When does the finite-range well r² first bind in the s wave? Pointwise and averaged bounds

Take H = −∇² − g v(r) (ħ = 1, mass ½) in the continuum in three dimensions, with v(r) = r² for r < 1 and v = 0 beyond. Bound states with ℓ = 0 appear at g = g₁, g₂, …. Write the radial function at zero energy as f, and bound g₁ by iterating from f₀ = 1 − r²/3. Compare the start 1 − r⁴/5, and the case of ℓ = 1.

Bounds are rounded outwards (lower ones down, upper ones up), and Temple's parameter ρ is rounded down. Errors and gaps come from the printed numbers.

Let h = Gf be the bounded solution of −h″ − 2h′/r = v f on r ≤ 1 with h′(1) = −h(1), which joins on to the radial function 1/r outside. G has a positive kernel and eigenvalues 1/gⱼ, so g₁ lies between the extremes of f/Gf for any positive f (Collatz–Wielandt). Put fₙ₊₁ = Gfₙ.

v f₀ = r² − r⁴/3
f₁ = 7/36 − r⁴/20 + r⁶/126
f₀/f₁ has its minimum (2/3)/(16/105) = 35/8 = 4.375 at r = 1, and has its maximum 1/(7/36) = 36/7 ≈ 5.1429 at r = 0. Indeed f₀ − (35/8)f₁ = (1 − r²)²(43 − 10r²)/288 ≥ 0.
v f₁ = 7r²/36 − r⁶/20 + r⁸/126
f₂ = 29/672 − 7r⁴/720 + r⁸/1440 − r¹⁰/13860
f₁/f₂ has its minimum (16/105)/(118/3465) = 264/59 ≈ 4.4746 at r = 1, and has its maximum (7/36)/(29/672) = 392/87 ≈ 4.5057 at r = 0. Indeed f₁ − (264/59)f₂ = (1 − r²)²(100 + 200r² − 183r⁴ + 24r⁶)/74340 ≥ 0.

G is symmetric, so aᵢ₊ⱼ = ∫₀¹ r² v fᵢ fⱼ dr depends only on i + j, and each aₖ/aₖ₊₁ is a Rayleigh quotient above g₁.
a₀ = 1/5 − 2/21 + 1/81 = 332/2835 ≈ 0.1171076
a₁ = 7/180 − 1/108 − 1/180 + 31/13860 − 1/4914 = 56/2145 ≈ 0.02610723, a₀/a₁ = 11869/2646 ≈ 4.485639
a₂ = 29/3360 − 29/14112 − 7/6480 + 7/23760 + 1/18720 − 101/4989600 + 1/706860 = 1405064/241215975 ≈ 0.005824921, a₁/a₂ = 787185/175633 ≈ 4.481988
a₃ ≈ 0.0012996913, a₂/a₃ ≈ 4.481773
a₄ ≈ 0.00028999575, a₃/a₄ ≈ 4.481760

Temple's inequality needs a number ρ ≤ g₂. Here Tr G = ∫₀¹ r v dr = 1/4 = 0.25, so g₁ ≤ a₁/a₂ ≤ 4.482 gives g₂ ≥ 1/(1/4 − 1/4.482) ≥ 37.1. With ρ = 37.1, g₁ ≥ (ρaₖ₊₁ − aₖ)/(ρaₖ₊₂ − aₖ₊₁) if the numerator is positive, and k = 0 gives about 0.8514705/0.1899973. The row for fₙ gives the extremes of fₙ₋₁/fₙ, and then Temple's lower and Rayleigh's upper bound from the unrounded moments up to a₂ₙ, each pair with its relative gap.

iterate | least ratio | greatest | gap/g₁ | Temple | Rayleigh | gap/g₁
f₁ | 4.37 | 5.15 | 17% | 4.48148 | 4.48199 | 0.011%
f₂ | 4.4745 | 4.506 | 0.70% | 4.48175799 | 4.48175979 | 0.000040%

A validated node count gives 4.481758940 < g₁ < 4.481758942, and g₂ ≈ 73.41. Measured from the middle of that interval, the last step divided the least ratio's error by 15 and Rayleigh's by 270.

Starting instead from f₀ = 1 − r⁴/5:
v f₀ = r² − r⁶/5
f₁ = 9/40 − r⁴/20 + r⁸/360
f₀/f₁ has its minimum 1/(9/40) = 40/9 ≈ 4.4444 at r = 0, and has its maximum (4/5)/(8/45) = 9/2 = 4.5 at r = 1. Indeed f₀ − (40/9)f₁ = r⁴(9 − 5r⁴)/405 ≥ 0.
v f₁ = 9r²/40 − r⁶/20 + r¹⁰/360
f₂ = 217/4320 − 9r⁴/800 + r⁸/1440 − r¹²/56160
f₁/f₂ has its minimum (9/40)/(217/4320) = 972/217 ≈ 4.4793 at r = 0, and has its maximum (8/45)/(116/2925) = 130/29 ≈ 4.4828 at r = 1. Indeed f₁ − (972/217)f₂ = r⁴(1989 − 1690r⁴ + 405r⁸)/5077800 ≥ 0.
a₀ = 1/5 − 2/45 + 1/325 = 464/2925 ≈ 0.1586325
a₁ = 9/200 − 19/1800 + 23/23400 − 1/30600 = 352/9945 ≈ 0.03539467, a₀/a₁ = 493/110 ≈ 4.481818
a₂ = 217/21600 − 23/9720 + 53/234000 − 11/1193400 + 1/5896800 = 371104/46990125 ≈ 0.007897489, a₁/a₂ = 51975/11597 ≈ 4.481763
So a₁/a₂ gives g₁ ≤ 4.4817626, an error of 0.000082% instead of 0.0052%, and f₁/f₂ lies between 4.4792 and 4.48276, a gap of 0.079% instead of 0.70%.

For ℓ = 1, the radial function is r f, −h″ − 4h′/r = v f with h′(1) = −3h(1), and aᵢ₊ⱼ = ∫₀¹ r⁴ v fᵢ fⱼ dr. From f₀ = 1 − 3r²/5:
v f₀ = r² − 3r⁴/5
f₁ = 1/20 − r⁴/28 + r⁶/90
f₀/f₁ has its minimum (2/5)/(8/315) = 63/4 = 15.75 at r = 1, and has its maximum 1/(1/20) = 20 at r = 0. Indeed f₀ − (63/4)f₁ = (1 − r²)²(17 − 14r²)/80 ≥ 0.
v f₁ = r²/20 − r⁶/28 + r⁸/90
f₂ = 461/151200 − r⁴/560 + r⁸/2464 − r¹⁰/11700
f₁/f₂ has its minimum (8/315)/(214/135135) = 1716/107 ≈ 16.037 at r = 1, and has its maximum (1/20)/(461/151200) = 7560/461 ≈ 16.399 at r = 0.
a₀ = 1/7 − 2/15 + 9/275 = 244/5775 ≈ 0.04225108
a₁ = 1/140 − 1/300 − 1/308 + 41/16380 − 1/2250 = 328/125125 ≈ 0.002621379, a₀/a₁ = 3965/246 ≈ 16.11789
a₂ = 746056/4583103525 ≈ 0.0001627840, a₁/a₂ = 7508781/466285 ≈ 16.10342
a₃ ≈ 0.00001010998, a₂/a₃ = 6434733/399640 ≈ 16.10132
a₄ ≈ 6.279095×10⁻⁷, a₃/a₄ ≈ 16.10101
Tr G = 1/12 ≈ 0.083333 and g₁ ≤ a₁/a₂ ≤ 16.11 allow ρ = 47. Temple's quotient at f₂ is about 0.0003123849/0.00001940177, so the moments give 16.10084 ≤ g₁ ≤ 16.101010, while f₁/f₂ lies between 16.037 and 16.40. These gaps are 0.0011% and 2.3% of the node count's g₁ ≈ 16.101.